Closed-walk bounds for the Γ-matrix Kitaev model on the triangle-decorated martini lattice, K = (1, 1, 1, 1, 1)

Eight-level systems, each with seven anticommuting Hermitian matrices Γ that square to 1, sit on the infinite martini lattice with an extra site joined to both ends of every bond. Its 2D cell has ten sites (A1 to A3, B, C1 to C3, D1 to D3), and B(0,−1) is B shifted by (0,−1) cells. Each cell's 18 bonds form five symmetry classes:
class 1, K₁ = 1: A1–A2, A1–A3, A2–A3 (original bonds, making triangles)
class 2, K₂ = 1: A1–C1, A1–C3, A2–C1, A2–C2, A3–C2, A3–C3 (making hexagons)
class 3, K₃ = 1: A1–B(0,−1), A2–B, A3–B(−1,0) (original bonds, making three-arm stars)
class 4, K₄ = 1: A1–D3(0,−1), A2–D1, A3–D2 (making dimers)
class 5, K₅ = 1: B–D1, B–D2(1,0), B–D3 (making three-arm stars)
A site uses a different Γ for each of its bonds in H = Σ K ΓᵢΓⱼ. Bound the ground-state energy per site, e, without assuming a flux sector.

Bounds are rounded outwards (lower ones down, upper ones up), and any percentage after “over” down. Gaps come from the printed bounds.

Kitaev's mapping turns H into free Majorana fermions with conserved bond signs uᵢⱼ = −uⱼᵢ = ±1. For the best signs, e = −⟨|ε|⟩/2, averaged over the eigenvalues ε of Mᵢⱼ = iKuᵢⱼ. Row sums show |ε| ≤ 6. The moments μₙ = ⟨εⁿ⟩ count closed walks, and odd loops cancel against their reverses. Let w₁, w₂ be the mean product of iu around these loops, from −1 (π flux) to 1:
w₁: A1–A2–A3–C3, three squares a cell
w₂: A1–C1–A2–C2–A3–C3, one hexagon a cell
With ΣK² = 6 at A1, 6 at B, 2 at C1 and 2 at D1,
  μ₂ = 18/5
  μ₄ = 30 + (12/5)w₁
  μ₆ = 1503/5 + 54w₁ + (6/5)w₂
  μ₈ = 16314/5 + (4464/5)w₁ + 24w₂ + (48/5)v
where −1 ≤ v ≤ 1 averages the three further loops a cell that 8 steps can trace.

Per cell, M maps the amplitudes of six C and D sites onto only four A and B sites, so 1/5 of the modes are zero in every sector. Leaving those out makes μ₀ = 4/5. Cauchy–Schwarz gives e ≥ −√(μ₀μ₂)/2 ≥ −0.8486. An even polynomial that touches t = |ε| from above at 1 and 3 uses more:
  171 + 235t² − 23t⁴ + t⁶ − 384t = (t − 1)²(t − 3)²(19 + 8t + t²) ≥ 0.
Averaging gives 384⟨|ε|⟩ ≤ 2967/5 − (6/5)w₁ + (6/5)w₂, which is at most 2979/5, at w₁ = −1 and w₂ = 1. So e ≥ −993/1280 > −0.7758.

For a trial sector, take u = 1 along each bond as listed, but −1 on A1–A2, A2–C1, A3–C3 and A3–D2, repeated in every cell. Then w₁ = −1 and w₂ = 1, and this sector has μ₄ = 138/5 and μ₆ = 1239/5. Hölder's inequality gives e ≤ −√(μ₂³/μ₄)/2 ≤ −0.6500, and polynomials under |ε| of degree 8, 12 and 60 give −0.7085, −0.7298 and −0.7516. An uncertified band sum is −0.7517.

Any even polynomial above |ε| on [0, 6] bounds e from below once every loop is given its worst flux. A linear program picks one of each degree, and Sturm's theorem checks it. The last two columns describe the uncertified optimum, and like the gap they use the loop relations.
degree | loop types | e ≥ | with loop relations | relative gap to −0.7516 | touches at t | w₁, w₂
2 | 0 | −0.8486 | −0.8486 | 13% | 2.1 | –
4 | 1 | −0.8274 | −0.8274 | 10% | 2.0, 6.0 | −1
6 | 2 | −0.7721 | −0.7721 | 2.7% | 1.2, 3.1 | −1, 1
8 | 3 | −0.7701 | −0.7696 | 2.4% | 1.2, 3.0, 6.0 | −1, 1
10 | 6 | −0.7581 | −0.7578 | 0.82% | 0.9, 2.4, 3.3 | −1, 1
12 | 61 | −0.7579 | −0.7573 | 0.76% | 0.9, 2.3, 3.3, 6.0 | −1, 1
14 | 304 | −0.7571 | −0.7548 | 0.43% | 0.8, 2.0, 2.8, 3.4 | −1, 1
The 3358 loop relations at degree 14 are among the linear inequalities that follow when two loops' signs fix that of a third.

The best lower bound is the table's entry for degree 14 with loop relations, from a separate polynomial that isn't printed. So −0.7548 ≤ e ≤ −0.7516. At degree 14 with the loop relations, w₁ ≥ −0.43 would force e ≥ −0.7515, so over 71% of those squares have π flux; and w₂ ≤ 0.26 would force e ≥ −0.7515, so over 63% of those hexagons have zero flux.